A sum of squares for a Heisenberg magnet on a strip of three triangles

Site i has spin sᵢ and spin vector Sᵢ (ħ = 1). Enclose the lowest eigenvalue E₀ of
  H = S₁·S₂ + 3S₁·S₃ + 2S₂·S₃ + S₂·S₄ + 2S₃·S₄ + 3S₃·S₅ + S₄·S₅, with all spins 1/2

Bounds are rounded outwards (lower ones down, upper ones up). Percentages come from the rounded numbers as printed.

The aim is to write the energy as a constant plus squares A†A, whose means cannot be negative. Write [i j] for 4Sᵢ·Sⱼ. For spins ½, [i j]² = 3 − 2[i j] and [i j][j k] + [j k][i j] = 2[i k]. H is unchanged by the site permutation (1 5)(2 4). Average the ground state over the group that this generates, and write ≃ between operators that then have equal means. Let K = 4H ≃ 2[1 2] + 6[1 3] + 4[2 3] + [2 4], and take
  A₁ = 3 + [1 3] + [1 5] + [3 5]
    A₁² = 18 + 6[1 3] + 6[1 5] + 6[3 5] ≃ 18 + 12[1 3] + 6[1 5]
  A₂ = 9 − 3[1 4] − 3[1 5] + [2 4] + 2[4 5]
    A₂² = 150 − 84[1 4] − 84[1 5] + 16[2 4] + 46[4 5] − 6[1 2] − 6[1 5][2 4] + 4[2 5] ≃ 150 − 80[1 4] − 84[1 5] + 16[2 4] + 40[1 2] − 6[1 5][2 4]
  A₃ = 4 + [1 3] + [2 3] + [3 4] + [3 5]
    A₃² = 28 + 6[1 3] + 6[2 3] + 6[3 4] + 6[3 5] + 2[1 2] + 2[1 4] + 2[1 5] + 2[2 4] + 2[2 5] + 2[4 5] ≃ 28 + 12[1 3] + 12[2 3] + 4[1 2] + 4[1 4] + 2[1 5] + 2[2 4]
Let W = 10A₁² + A₂² + 20A₃², and compare it with the energy term by term:
operator | coefficient in W | in 60K
[1 2] | 40 + 20·4 = 120 | 120
[1 3] | 10·12 + 20·12 = 360 | 360
[2 3] | 20·12 = 240 | 240
[2 4] | 16 + 20·2 = 56 | 60
[1 5] | 10·6 − 84 + 20·2 = 16 | 0
[1 4] | −80 + 20·4 = 0 | 0
[1 5][2 4] | −6 | 0
1 | 10·18 + 150 + 20·28 = 890 | 0
So 60K ≃ W − 890 + 4[2 4] − 16[1 5] + 6[1 5][2 4]. As ⟨W⟩ ≥ 0 and each bracket is −3 or 1, 4E₀ ≥ (−890 − 12 − 16 − 18)/60 = −78/5 = −15.6.

For an upper bound, take 3a − 2b − c, where a = (1,3)(2,4), b = (2,4)(3,5), c = (1,5)(2,3) are products of singlets (↑↓ − ↓↑)/√2, with the free spin up. Between two of them, Sᵢ·Sⱼ is −3/4 or 3/4 times the overlap if their bonds link i to j in an odd or even number of steps, and otherwise 0. So
  ⟨a|H|a⟩ = (3/4)(−3 − 1) = −3
  ⟨a|b⟩ = −1/2, ⟨a|H|b⟩ = (−3/8)(−3 − 1 − 3) = 21/8
  ⟨a|c⟩ = 1/4, ⟨a|H|c⟩ = (3/16)(1 − 3 − 2 − 1 + 2 + 3 + 1) = 3/16
  ⟨b|H|b⟩ = (3/4)(−1 − 3) = −3
  ⟨b|c⟩ = 1/4, ⟨b|H|c⟩ = (3/16)(−1 + 3 − 2 − 1 + 2 − 3 − 1) = −9/16
  ⟨c|H|c⟩ = (3/4)(−2) = −3/2
and ⟨H⟩ = [9·(−3) − 12·(21/8) − 6·(3/16) + 4·(−3) + 4·(−9/16) − 3/2]/[9 − 12·(−1/2) − 6·(1/4) + 4 + 4·(1/4) + 1] = −201/52 ≤ −3.8653.

Hence −3.9 ≤ E₀ ≤ −3.8653, a gap of 0.90% of the trial energy's depth below the spectrum's mean (at 0). Numerically (uncertified) E₀ ≈ −3.8680, so the lower bound has 92% of the slack.